Periodic minorants for the fluxonium potential 0.5φ² − cos φ + 0.1 cos 2φ

A Josephson junction shunted by an inductor, at zero flux, has H = 4n² + V in units of its charging energy, with V = 0.5φ² − cos φ + 0.1 cos 2φ. Here n = −i d/dφ, and φ runs over the whole line. Bound the two lowest levels, E₀ and E₁.

Bounds, including those on π² and E₁ − E₀, are rounded outwards (lower ones down, upper ones up). Gaps come from the printed numbers.

Replacing the cosines by −1.1 leaves an oscillator of frequency √8, so E₀ ≥ 0.31 and E₁ ≥ 3.14. To do better, take a whole number M, put z = cos(φ/M), and keep the first J of the positive terms in φ² = M²[2(1 − z) + (1/3)(1 − z)² + (4/45)(1 − z)³ + …], for |φ| ≤ πM. Neumann cuts at ±πM only lower the levels, so in each parity the lesser of the inner level and the least V outside is a lower bound. With M = 2, V > 18.5 outside, as π² > 9.8, and J = 1 gives V ≥ 0.8z⁴ − 2.8z² − 4z + 5.1 inside. The inner problem's lowest even and odd states ψ have the sign of a factor G, so μₜ = ∫zᵗGψ dφ are moments of a positive measure (Handy and Bessis). Write (H − E)Gh(z) = GR, with primes for d/dz. Then ∫GRψ dφ = 0 is their recursion.
For E₀, with G = 1 and μ₀ = 1:
  R = (z² − 1)h″ + zh′ + (0.8z⁴ − 2.8z² − 4z + 5.1 − E)h
  0.8μₜ₊₄ − 2.8μₜ₊₂ − 4μₜ₊₁ + [0.1(10t² + 51) − E]μₜ − t(t − 1)μₜ₋₂ = 0
  μ₄ = −6.375 + 1.25E + 5μ₁ + 3.5μ₂
  μ₅ = −7.625μ₁ + 1.25Eμ₁ + 5μ₂ + 3.5μ₃
  μ₆ = (−317 + 70E + 280μ₁ + 14μ₂ + 20Eμ₂ + 80μ₃)/16
At E = 0.84,
  h = z⁴ + 2.3z³ + 3.8z² + 3.88z + 1.85
  h′ = 4z³ + 6.9z² + 7.6z + 3.88
  h″ = 12z² + 13.8z + 7.6
  R = 0.8z⁸ + 1.84z⁷ + 0.24z⁶ − 7.336z⁵ + 1.9z⁴ + 4.434z³ − 1.312z² − 0.7912z + 0.281
R is positive for −1 < z < 1, with minimum 0.0040 at z ≈ 0.918. As h > 0 too, the local energy E + R/h exceeds E, and E₀ > 0.84 (Barta).
For E₁, with G = sin(φ/4) and μ₀ = 1:
  R = (z² − 1)h″ + (2z + 1)h′ + (0.8z⁴ − 2.8z² − 4z + 5.35 − E)h
  0.8μₜ₊₄ − 2.8μₜ₊₂ − 4μₜ₊₁ + [0.05(20t² + 20t + 107) − E]μₜ + tμₜ₋₁ − t(t − 1)μₜ₋₂ = 0
  μ₄ = (−107 + 20E + 80μ₁ + 56μ₂)/16
  μ₅ = (−20 − 147μ₁ + 20Eμ₁ + 80μ₂ + 56μ₃)/16
  μ₆ = (−669 + 140E + 480μ₁ − 62μ₂ + 40Eμ₂ + 160μ₃)/32
At E = 4.05,
  h = z⁴ + 3z³ + 5.2z² + 6.14z + 3.48
  h′ = 4z³ + 9z² + 10.4z + 6.14
  h″ = 12z² + 18z + 10.4
  R = 0.8z⁸ + 2.4z⁷ + 1.36z⁶ − 7.488z⁵ − 2.476z⁴ + 5.908z³ + 0.656z² − 1.258z + 0.264
R is positive for −1 < z < 1, with minimum 0.065 at z ≈ 0.268. Also h > 0, so E₁ > 4.05.

The table has the best bounds found for other M and J too, each with an exactly checked h. Diagonalization guides the choice of M, E and the highest moment, and the times leave out the lower orders run first. The gap is from E₀'s lower bound to its best upper bound, which is given below, relative to E₁ − E₀ ≈ 3.48.

M | J | highest moment in either parity | E₀ ≥ | E₁ ≥ | gap | seconds
2 | 1 | 12 | 0.847 | 4.09 | 0.013 | 0.2
2 | 2 | 12 | 0.8833 | 4.302 | 0.0022 | 0.2
3 | 1 | 20 | 0.871 | 4.25 | 0.0057 | 0.4
3 | 3 | 20 | 0.89068 | 4.3654 | 6.6×10⁻⁵ | 0.5
4 | 4 | 32 | 0.8909048 | 4.367901 | 1.5×10⁻⁶ | 2
5 | 8 | 40 | 0.89090974 | 4.367978341 | 8.3×10⁻⁸ | 3

For M = 3 and J = 3 the potential is 3.2z⁶ − 4.8z⁴ − 4.4z³ + 4.5z² − 10.2z + 10.8. Moments up to z⁸, z¹², z¹⁶ and z²⁰ give E₀ ≥ 0.34, 0.8852, 0.89045 and 0.89068.

From above, a Gaussian of variance v, and φ times it, have the energies
  1/v + 0.5v − exp(−0.5v) + 0.1 exp(−2v)
  3/v + 1.5v − (1 − v) exp(−0.5v) + 0.1(1 − 4v) exp(−2v)

oscillator states of each parity | v | E₀ ≤ | E₁ ≤
1 | 1 | 0.908 | 4.460
4 | 1 | 0.8909110 | 4.367996
12 | 1 | 0.89091003 | 4.367978352
45 | 0.6 | 0.89091004 | 4.367978352

So the best bounds put the transition energy E₁ − E₀ in [3.477068311, 3.477068612].